Cutting an acyclic C₁₃H₁₅ non-Kekulé triradical into fragments: lower bounds in the Hubbard model

The molecule is C₁₃H₁₅, with the SMILES [CH2]C(=C)C(C=C)=CC=CC=C([CH2])[CH2]. Its 13 carbons, numbered in that order, have one π orbital each, and the 12 bonds are 1–2–3, 4–5–6, 7–8–9–10–11–12, 2–4, 4–7 and 11–13. The Hamiltonian is H = −t Σ hᵢⱼ + U Σ nᵢ↑nᵢ↓, where hᵢⱼ = Σσ (c†ᵢσ cⱼσ + h.c.) hops along a bond. Here t = 1 and U = 2, so energies are in units of t.

We bound E₀, the lowest energy of this finite lattice model with 13 π electrons, using interacting pieces of at most six atoms.

Bounds are rounded outwards (lower ones down, upper ones up), unless marked “about”. Gaps and percentages come from the printed numbers.

From above, the best determinant found, with Sᶻ = 3/2, gives −9.078 and a matrix-product state of bond dimension 200 gives E₀ ≤ −9.729, with a hopping energy of −13.6. For a lower bound, put xᵢ = nᵢ − 1 and qᵢ = xᵢ²/2. Since Σxᵢ = 0, the on-site terms equal 2Σqᵢ. If H is cut into pieces, E₀ is at least the sum of their lowest eigenvalues, each taken over all electron numbers N and spins S (Anderson's bound).

Start with the stars (an atom and its neighbours). A piece that lies inside a larger one is dropped. Each term is shared equally among those of the eight pieces that contain it. Like pieces share a row.

piece | how many | N, S | energy ≥
−(h₁₂ + h₂₃) − (1/2)h₂₄ + 2(q₁ + q₃) + q₂ + (1/2)q₄ | 1 | 4, 1 | −2.1836
−(1/2)(h₂₄ + h₄₅ + h₄₇) + q₂ + q₅ + (1/2)q₄ + (2/3)q₇ | 1 | 4, 1 | −1.3028
−(1/2)h₄₅ − h₅₆ + (1/2)q₄ + q₅ + 2q₆ | 1 | 3, 1/2 | −1.5875
−(1/2)(h₄₇ + h₇₈) + (1/2)q₄ + (2/3)(q₇ + q₈) | 1 | 3, 1/2 | −1.0743
−(1/2)(h₇₈ + h₈₉) + (2/3)(q₇ + q₈ + q₉) | 2 | 3, 1/2 | −1.0513
−(1/2)(h₉,₁₀ + h₁₀,₁₁) + (2/3)(q₉ + q₁₀) + q₁₁ | 1 | 3, 1/2 | −1.0108
−(1/2)h₁₀,₁₁ − (h₁₁,₁₂ + h₁₁,₁₃) + (2/3)q₁₀ + q₁₁ + 2(q₁₂ + q₁₃) | 1 | 4, 1 | −2.1753

So E₀ ≥ −2.1836 − 1.3028 − 1.5875 − 1.0743 − 2×1.0513 − 1.0108 − 2.1753 = −11.4369. The pieces' ground states disagree: ⟨h₁₀,₁₁⟩ is 0.71 in {10, 11, 12, 13} but 1.25 in {9, 10, 11} (the symmetry-averaged trial state has 0.85), and ⟨q₄⟩ is 0.052 in {1, 2, 3, 4} but 0.210 in {2, 4, 5, 7} (the trial state has 0.179). Moving a little of a term to the piece where it contributes the higher energy raises the sum.

The next table tunes the shares, then adds a free-electron piece that spans the whole graph (its minimum is −Σ|one-electron levels|), and then lets overlapping pieces trade terms Sᵢ·Sⱼ, xᵢxⱼ and longer hops that cancel in the sum.

pieces | how many | atoms in each | equal | tuned | free piece | trades | gap/hopping energy | seconds
bonds | 12 | 2 | −18.410 | −18.365 | −12.970 | −12.970 | 24% | 1.7
stars | 8 | 3–4 | −11.437 | −10.650 | −10.636 | −10.612 | 6.5% | 2.5
connected triples | 14 | 3 | −12.789 | −12.014 | −11.424 | −11.370 | 12% | 4.3
connected sets of four | 16 | 4 | −12.960 | −10.563 | −10.546 | −10.276 | 4.0% | 8.8
bonds with all their neighbours | 7 | 4–6 | −11.783 | −10.419 | −10.408 | −10.127 | 2.9% | 12

For the bonds with all their neighbours, the three steps remove 66%, 1% and 14% of the equal shares' gap. Without the free piece, the tuned bonds do worse than simply dropping U, which gives about −14.58.

Here is a whole certificate on the bonds with all their neighbours, with the shares from the column “tuned” rounded. Two pieces are left with no terms. A piece's slack is its mean in the trial state less its bound.

piece | copies | N, S | energy ≥ | slack
−(h₁₂ + h₂₃) − 0.9h₂₄ − 0.2(h₄₅ + h₄₇) + 2(q₁ + q₂ + q₃) + q₄ | 1 | tie, 5 to 7 electrons | −2.622 | 0.105
−0.1h₂₄ − 0.8h₄₅ − 0.2h₄₇ − h₅₆ + 0.7q₄ + 2(q₅ + q₆) + 0.1q₇ | 1 | 5, 1/2 | −1.943 | 0.104
−0.6h₄₇ − 0.9h₇₈ − 0.2h₈₉ + 0.3q₄ + 2.1q₇ + q₈ | 1 | 4, 0 | −1.674 | 0.246
−0.1h₇₈ − 0.8(h₈₉ + h₉,₁₀) − 0.2q₇ + q₈ + 2.3q₉ + 0.7q₁₀ | 1 | 3, 1/2 or 5, 1/2 | −1.629 | 0.198
−0.2h₉,₁₀ − (h₁₀,₁₁ + h₁₁,₁₂ + h₁₁,₁₃) − 0.3q₉ + 1.3q₁₀ + 2(q₁₁ + q₁₂ + q₁₃) | 1 | 4, 1 or 6, 1 | −2.606 | 0.092

So E₀ ≥ −2.622 − 1.943 − 1.674 − 1.629 − 2.606 = −10.474. The slacks add up to 0.745, which is this certificate's gap, and 33% of that lies in the piece on {4, 7, 8, 9}. The best entry in the table of all the cuts gives −10.127 ≤ E₀ ≤ −9.729.